Heat-bath dynamics of an Ising chain with second-neighbour coupling

Each site of an infinite chain has a spin + or −. A configuration's weight has a factor 4 for each pair of equal neighbours and 2 for each equal pair at distance 2. At rate 1 each site is redrawn given all the others. Bound the generator's gap Δ in equilibrium.

All bounds are rounded outwards (lower ones down, upper ones up), and net rates are rounded down. The percentage width comes from the printed bounds, as does the factor after “at least”, which is rounded down.

Minus the generator is H = Σhᵢ, with projectors hᵢ = 1 − (conditional average over site i). In each context, with a dot for that site, the odds of +:− are
64:1 in ++·++
16:1 in ++·+− −+·++
4:1 in ++·−+ +−·++ −+·+−
1:1 in ++·−− +−·+− −+·−+ −−·++
1:4 in +−·−+ −+·−− −−·+−
1:16 in +−·−− −−·−+
1:64 in −−·−−

Path coupling gives Δ ≥ κ if a one-site difference between two copies always heals faster, by κ, than it spreads. It spreads to a neighbour at the difference of that neighbour's two flip rates. The worst contexts, one for each net rate:
context | healing rate | spreading rates at offsets −2,−1,1,2 | net
+−+−·+++− | 1 | 12/85, 15/34, 15/34, 12/85 | −14/85
++−+·+−++ | 1 | 48/1105, 3/5, 3/5, 48/1105 | −0.287
++++·−−++ | 1 | 48/1105, 15/34, 3/5, 3/10 | −5/13
+++−·−+++ | 1 | 3/10, 15/34, 15/34, 3/10 | −41/85
++−−·++−+ | 1 | 3/10, 3/5, 3/5, 3/10 | −4/5
So it fails.

On 2 free sites (in parentheses) between fixed ones, the nonzero blocks of H are
++(++,+−,−+,−−)++ (and 1 more with this spectrum): [[2,−1,−1,0], [−64,77,0,−13], [−64,0,77,−13], [0,−52,−52,104]]/65, eigenvalues 0, 53/65, 77/65, 2
++(++,+−,−+,−−)+− (and 3 more with this spectrum): [[164,−130,−34,0], [−2080,2522,0,−442], [−2176,0,3281,−1105], [0,−1768,−1105,2873]]/2210, characteristic polynomial x(x − 2)(221x² − 442x + 203), eigenvalues 0, 0.715, 1.29, 2
++(++,+−,−+,−−)−+ (and 3 more with this spectrum): [[44,−34,−10,0], [−136,221,0,−85], [−160,0,296,−136], [0,−85,−34,119]]/170, characteristic polynomial x(x − 2)(34x² − 68x + 25), eigenvalues 0, (34 − 3√34)/34, (34 + 3√34)/34, 2
++(++,+−,−+,−−)−− (and 3 more with this spectrum): [[19,−17,−2,0], [−17,34,0,−17], [−32,0,64,−32], [0,−17,−2,19]]/34, eigenvalues 0, 19/34, 49/34, 2
+−(++,+−,−+,−−)+− (and 1 more with this spectrum): [[2,−1,−1,0], [−4,8,0,−4], [−4,0,8,−4], [0,−1,−1,2]]/5, eigenvalues 0, 2/5, 8/5, 2

On 3 free sites, the slowest blocks of H are
++(+++,++−,+−+,+−−,−++,−+−,−−+,−−−)−+ (and 3 more with this spectrum): [[606,−442,−130,0,−34,0,0,0], [−1768,3003,0,−1105,0,−130,0,0], [−2080,0,4290,−1768,0,0,−442,0], [0,−1105,−442,2652,0,0,0,−1105], [−2176,0,0,0,4386,−1105,−1105,0], [0,−2080,0,0,−1105,5265,0,−2080], [0,0,−1768,0,−1105,0,4953,−2080], [0,0,0,−1105,0,−130,−130,1365]]/2210, eigenvalues 0, 0.282, 1.08, 1.42, 1.57, …
+−(+++,++−,+−+,+−−,−++,−+−,−−+,−−−)+− (and 1 more with this spectrum): [[54,−10,−10,0,−34,0,0,0], [−160,330,0,−85,0,−85,0,0], [−160,0,381,−85,0,0,−136,0], [0,−85,−85,330,0,0,0,−160], [−136,0,0,0,255,−34,−85,0], [0,−85,0,0,−136,381,0,−160], [0,0,−34,0,−85,0,255,−136], [0,0,0,−10,0,−10,−34,54]]/170, characteristic polynomial x(x − 3)(14450x³ − 57800x² + 61813x − 10138)(7225x³ − 36125x² + 55769x − 27313), eigenvalues 0, 0.199, 1.13, 1.31, 1.60, …

The transfer matrix on ++, +−, −+, −− is [[8,1,0,0], [0,0,2,4], [4,2,0,0], [0,0,1,8]]. From (x² − 6x − 12)(x² − 10x + 12) = 0 its top eigenvalue is 5 + √13, with left vector (1, 0.1514, 0.1514, 1) and right (1, 0.6056, 0.6056, 1). Unrounded, these give P(+++) = 0.4258, P(++−) = 0.0322, P(+−+) = 0.0098, P(+−−) = 0.0322, P(−++) = 0.0322, P(−+−) = 0.0098, P(−−+) = 0.0322, P(−−−) = 0.4258.

Upper bounds. A test function Σₓe^(ikx)uₓ gives Δ ≤ f/S, its Dirichlet form over its variance, per site. Below, [w] is 1 where the string w occurs and 0 elsewhere. For u = spin at k = 0, f sums probability × rate × |change|² over one direction of each move that contributes: ++(−→+)++ 0.00575 × 64/65 × 4; ++(−→+)+− 0.00174 × 16/17 × 4; ++(−→+)−+ 0.00174 × 4/5 × 4; ++(−→+)−− 0.0230 × 1/2 × 4; −+(−→+)++ 0.00174 × 16/17 × 4; −+(−→+)+− 0.000527 × 4/5 × 4; −+(−→+)−+ 0.000527 × 1/2 × 4; −+(−→+)−− 0.00696 × 1/5 × 4; +−(−→+)++ 0.00174 × 4/5 × 4; +−(−→+)+− 0.000527 × 1/2 × 4; +−(−→+)−+ 0.00211 × 1/5 × 4; +−(−→+)−− 0.0279 × 1/17 × 4; −−(−→+)++ 0.0230 × 1/2 × 4; −−(−→+)+− 0.00696 × 1/5 × 4; −−(−→+)−+ 0.0279 × 1/17 × 4; −−(−→+)−− 0.368 × 1/65 × 4. S is the Fourier sum of the covariances at all distances, and both come from unrounded values. The best few distinct bounds from each length of string, with k the best multiple of π/2 or π/3 for each u:
u | mean | covariance at distance 0, 1, … | k | S | f | Δ ≤
spin | 0 | 1.00, 0.832, 0.742 | 0 | 15.1 | 0.191 | 0.0127
[++] | 0.458 | 0.248, 0.216, 0.186 | 0 | 3.81 | 0.0665 | 0.0175
[+−] | 0.0420 | 0.0402, −0.00176, 0.000505 | 0 | 0.02667 | 0.01872 | 0.702
[+++] | 0.426 | 0.244, 0.215, 0.187 | 0 | 3.75 | 0.0903 | 0.0241
[++−] | 0.0322 | 0.0312, −0.00104, −0.00104 | 0 | 0.01634 | 0.009395 | 0.575
[++++] | 0.396 | 0.239, 0.211, 0.185, 0.161 | 0 | 3.692 | 0.1214 | 0.0329
Optimizing u on 3, 4, 5, 7, 9 sites (4, 8, 16, 64, 256 parameters, 0.7 s) gives Δ ≤ 0.0123, 0.0120, 0.0118, 0.0118, 0.0117 at k = 0.

Lower bounds. Let εₘ be the least nonzero level of m consecutive terms with the worst fixed boundary. Terms more than 2 apart commute, so their products are ≥ 0, and ‖h‖ ≤ 1. Squaring the block and adding its translates, as Knabe did, then gives Δ ≥ (mεₘ − 2²)/(m − 2), which no length below makes positive. More flexibly, a semidefinite program makes Σᵢⱼhᵢhⱼ/(m − |i − j|) − γΣhᵢ/m + Y⊗1 − 1⊗Y ≥ 0 on the block, where Y acts on the excited states of m − 1 terms, within each class of strings that they connect. Over all translates Y cancels and only distant products are missing, so H² ≥ γH and Δ ≥ γ.
m | largest matrix | εₘ ≥ | that boundary | unknowns in Y | γ | seconds
3 | 8 | 0.1993 | +−…+− | 96 | fails (≈ −0.023) | 0.05
4 | 16 | 0.1333 | +−…+− | 448 | 0.000329 | 0.2
5 | 32 | 0.0977 | +−…+− | 1920 | 0.00730 | 3
6 | 64 | 0.0773 | +−…+− | 7936 | 0.00943 | 63
7 | 128 | 0.0639 | +−…+− | – | not run | 0.1
8 | 256 | 0.0546 | +−…+− | – | not run | 0.6

What mattered at m = 5. Each version of that inequality is limited by a worst block state (uncertified), whose products at distance 0, 1, … add up to about the best γ, in units of its energy. With Y = 0 it has 12, 23, 30, 23, 12% of its energy on successive terms (averaged over degenerate states), whereas Y forces equal shares.
version | % of its energy in the leading contexts | products by distance | γ
Y = 0 | ++·−−: 21, −−·++: 21, ++·−+: 5, +−·++: 5, the rest: 48 | 1.000, −0.924, −0.276, 0.007, 0.002 | none
no products beyond distance 2 | ++·−−: 22.1, −−·++: 22.1, ++·++: 6.5, −−·−−: 6.5, the rest: 42.8 | 1.000, −0.713, −0.289 | none
full | ++·−−: 34, −−·++: 34, ++·+−: 4, +−·−−: 4, the rest: 24 | 1.0000, −0.8157, −0.1794, 0.0020, 0.0005 | 0.00730

So 0.00943 ≤ Δ ≤ 0.0117, a width of 19% of the upper bound. The level ε₈ exceeds Δ by a factor of at least 4.6.